Rydberg blockade on a king's graph with vacancies (47 atoms), at detuning Δ = 1

47 atoms sit on a square grid of spacing 1 (dots are empty):
  .  1  .  2  3  4  5  6
  7  8  9 10 11 12  . 13
  .  . 14 15  . 16 17  .
  . 18 19 20  . 21 22  .
 23 24 25 26 27 28 29  .
 30 31 32 33  . 34 35 36
 37 38 39  . 40  .  . 41
 42  . 43 44 45 46 47  .
A radius of 1.6 blockades 116 pairs. No such pair may be doubly excited. In units of half the Rabi frequency, H = −Σ σˣᵢ − Δk on the allowed configurations, where k counts excited atoms and Δ = 1. Bound the lowest energy E₀.

Bounds, including those on Hψ/ψ, ⟨k⟩ and the cliques' levels, are rounded outwards (lower ones down, upper ones up). Widths come from the printed bounds.

Keeping the blockade only inside the cliques {1,7,8}, {2,9,10}, {3,4,11,12}, {5,6,13}, {14,15,19,20}, {16,17,21,22}, {18}, {23,24,30,31}, {25,26,32,33}, {27,28,34}, {29,35,36}, {37,38,42}, {39,43,44}, {40,45,46}, {41,47} enlarges the space, which can only lower the energy. Each clique is then a superatom whose drive grows as √size, with lowest level −(1 + √(1 + 4×4))/2 > −2.562, −(1 + √(1 + 4×3))/2 > −2.303, −(1 + √(1 + 4×2))/2 = −2 and −(1 + √(1 + 4×1))/2 > −1.619, so E₀ ≥ −5×2.562 − 8×2.303 − 2 − 1.619 = −34.853. Keeping it inside the larger parts {1…23} and {24…47}, with 8280 and 10,794 states, certified diagonalization gives E₀ ≥ −14.968 − 15.544 = −30.512.

Off-diagonal elements are ≤ 0, so E₀ ≥ min Hψ/ψ for any ψ > 0 (Barta). The N(k) configurations with k excitations leave at most F(k) atoms free to be excited. Take ψ = 0.74ᵏ. Then Hψ/ψ (last column) is lowest for an excited set that leaves the most free:
k | N | F | −k/0.74 − k − 0.74F ≥
0 | 1 | 47 | −34.78
1 | 47 | 44 | −34.92
2 | 965 | 41 | −35.05
3 | 11,435 | 38 | −35.18
4 | 87,061 | 36 | −36.05
5 | 448,783 | 33 | −36.18
6 | 1,608,252 | 30 | −36.31
7 | 4,050,138 | 27 | −36.44
8 | 7,162,318 | 24 | −36.58
9 | 8,795,583 | 20 | −35.97
10 | 7,335,361 | 17 | −36.1
11 | 4,006,626 | 14 | −36.23
12 | 1,355,143 | 11 | −36.36
13 | 260,124 | 8 | −36.49
14 | 24,521 | 4 | −35.88
15 | 826 | 0 | −35.28
So this ψ gives E₀ ≥ −36.58. From above, ψ = 0.75ᵏ weights the rows by N×0.5625ᵏ ≈ 1, 26.4, 305, 2035, 8716, 25,273, 50,944, 72,165, 71,785, 49,587, 23,262, 7147, 1360, 147, 7.78, 0.148. The unrounded weights give ⟨k⟩ ≥ 7.446, so E₀ ≤ −(1 + 2/0.75)⟨k⟩ ≤ −27.30.

Now let ψ be any function of k. Barta gives E₀ ≥ −36.24 if every ratio r(k) = ψ(k+1)/ψ(k) has F(k)r(k) ≤ 36.24 − k − k/r(k−1). Rounding each down:
  r(0) = 36.24/47 → 0.771
  r(1) = (36.24 − 1 − 1/0.771)/44 → 0.771
  r(2) = (36.24 − 2 − 2/0.771)/41 → 0.771
  r(3) = (36.24 − 3 − 3/0.771)/38 → 0.772
  then 0.751, 0.744, 0.739, 0.732, 0.721, 0.737, 0.745, 0.748, 0.745, 0.723, 0.719
and finally 36.24 − 15 − 15/0.719 ≈ 0.38 ≥ 0. This is a tridiagonal eigenproblem with squared off-diagonals (k+1)F(k) = 47, 88, 123, 152, 180, 198, 210, 216, 216, 200, 187, 168, 143, 112, 60. Rayleigh's upper bound replaces F(k) by its mean (k+1)N(k+1)/N(k), giving 47, 82.1, 107, 122, 129, 129, 123, 113, 99.5, 83.4, 66.1, 48.7, 32.4, 18.5, 7.58.

Barta's and Rayleigh's bounds, each optimized separately, with parameters counted after symmetry and widths relative to the 12.35 that driving provably gains below −15:
  ψ(k), from the two tridiagonal eigenvalues (15 parameters): [−36.24, −27.35], 72%
The larger parts do better from below, and narrow that to [−30.512, −27.35], 26%.

Elsewhere ψ(k) gives [−10.15, −9.20] at Δ = −4, [−27.50, −21.03] at Δ = 0, [−46.90, −36.20] at Δ = 2 and [−302.97, −300.38] at Δ = 20. For large Δ the ends approach −15Δ − 60/Δ and −15Δ − 7.58/Δ.